The Neumann gap of a polyomino of 17 squares

· · A B C ·
· D E F G ·
H I J K L M
N O · P Q ·

With ∂ψ/∂n = 0 on the boundary of these 17 unit squares, the continuum −∇² has λ₁ = 0. Bound λ₂. Does the Payne–Weinberger bound for convex regions survive?

Bounds are rounded outwards (lower ones down, upper ones up). Widths come from the printed bounds.

Let m be the mean of ψ on a square. Over adjacent pairs, Σ(m − m′)² ≤ ∫|∇ψ|², and the variance within the squares is at most ∫|∇ψ|²/π². Adding the variances between and within them gives 1/λ₂ ≤ 1/a + 1/π², where a is the gap of the squares' graph Laplacian.

Dropping AE, CG, DI, EJ, GL, NO and PQ leaves a tree. Join every pair of squares by its path. By Cauchy–Schwarz, 17/a is at most the largest total length of the paths through one link.

link | smaller side | sizes | each side's summed distances to it | total length
FK | ABCDEFG | 7, 10 | 9, 19 | 7×10 + 10×9 + 7×19 = 293
JK | HIJNO | 5, 12 | 8, 22 | 5×12 + 12×8 + 5×22 = 266
IJ | HINO | 4, 13 | 4, 34 | 4×13 + 13×4 + 4×34 = 240
BF | ABC | 3, 14 | 2, 33 | 3×14 + 14×2 + 3×33 = 169
KL | LMQ | 3, 14 | 2, 30 | 3×14 + 14×2 + 3×30 = 160
HI | HN | 2, 15 | 1, 48 | 2×15 + 15×1 + 2×48 = 141
EF | DE | 2, 15 | 1, 35 | 2×15 + 15×1 + 2×35 = 115
HN | N | 1, 16 | 0, 63 | 16 + 63 = 79
DE | D | 1, 16 | 0, 50 | 16 + 50 = 66
IO | O | 1, 16 | 0, 50 | 16 + 50 = 66
AB | A | 1, 16 | 0, 48 | 16 + 48 = 64
BC | C | 1, 16 | 0, 48 | 16 + 48 = 64
LM | M | 1, 16 | 0, 45 | 16 + 45 = 61
LQ | Q | 1, 16 | 0, 45 | 16 + 45 = 61
FG | G | 1, 16 | 0, 37 | 16 + 37 = 53
KP | P | 1, 16 | 0, 34 | 16 + 34 = 50

So a ≥ 17/293 and λ₂ ≥ 0.0576. The full Laplacian has the diagonal (2, 3, 2, 2, 4, 4, 3, 2, 4, 3, 4, 4, 1, 2, 2, 2, 2). With 0.216 taken off it, the pivots are 1.78, 2.22, 1.33, 1.78, 2.47, 2.46, 1.18, 1.78, 2.46, 1.37, 1.33, −0.256, 4.70, 1.27, 1.29, 1.43, 0.00066. Only L's is negative, so a > 0.216 and λ₂ ≥ 0.211. From above, try a bilinear ψ with these corner values:

  ·   ·  −2  −4  −8 −10   ·
  ·   9   3  −3  −8 −10   ·
 21  15   7  −2  −9 −13 −16
 22  20  13  −5 −11 −14 −16
 23  21  20 −10 −11 −13   ·

Summed from A to Q, ∫|∇ψ|² = (166 + 124 + 24 + 448 + 384 + 220 + 82 + 166 + 520 + 1188 + 292 + 88 + 40 + 30 + 228 + 136 + 40)/6 = 696, ∫ψ² = (160 + 1252 + 2928 + 2824 + 246 + 1198 + 3640 + 13768 + 7066 + 954 + 1786 + 5014 + 7852 + 16656 + 12426 + 3142 + 5422)/36 = 14389/6 and ∫ψ = −1/4. Without its mean, ψ gives λ₂ ≤ 0.291. On triangles of diameter h, Crouzeix–Raviart elements with Liu's correction, and conforming linear ones, give these lower and upper bounds:

h | edges | lower | upper | width/upper | time
1 | 113 | 0.232 | 0.293 | 21% | 10 ms
1/2 | 430 | 0.248 | 0.272 | 8.8% | 30 ms
1/4 | 1676 | 0.2553 | 0.2644 | 3.4% | 60 ms
1/8 | 6616 | 0.2580 | 0.2616 | 1.4% | 0.4 s (also bounding λ₃ to λ₆)

The farthest corners are 5 apart across and 4 in height. For a convex region, Payne and Weinberger would give λ₂ ≥ π²/41 ≥ 0.240. Here it happens to hold, since λ₂ ≥ 0.2580.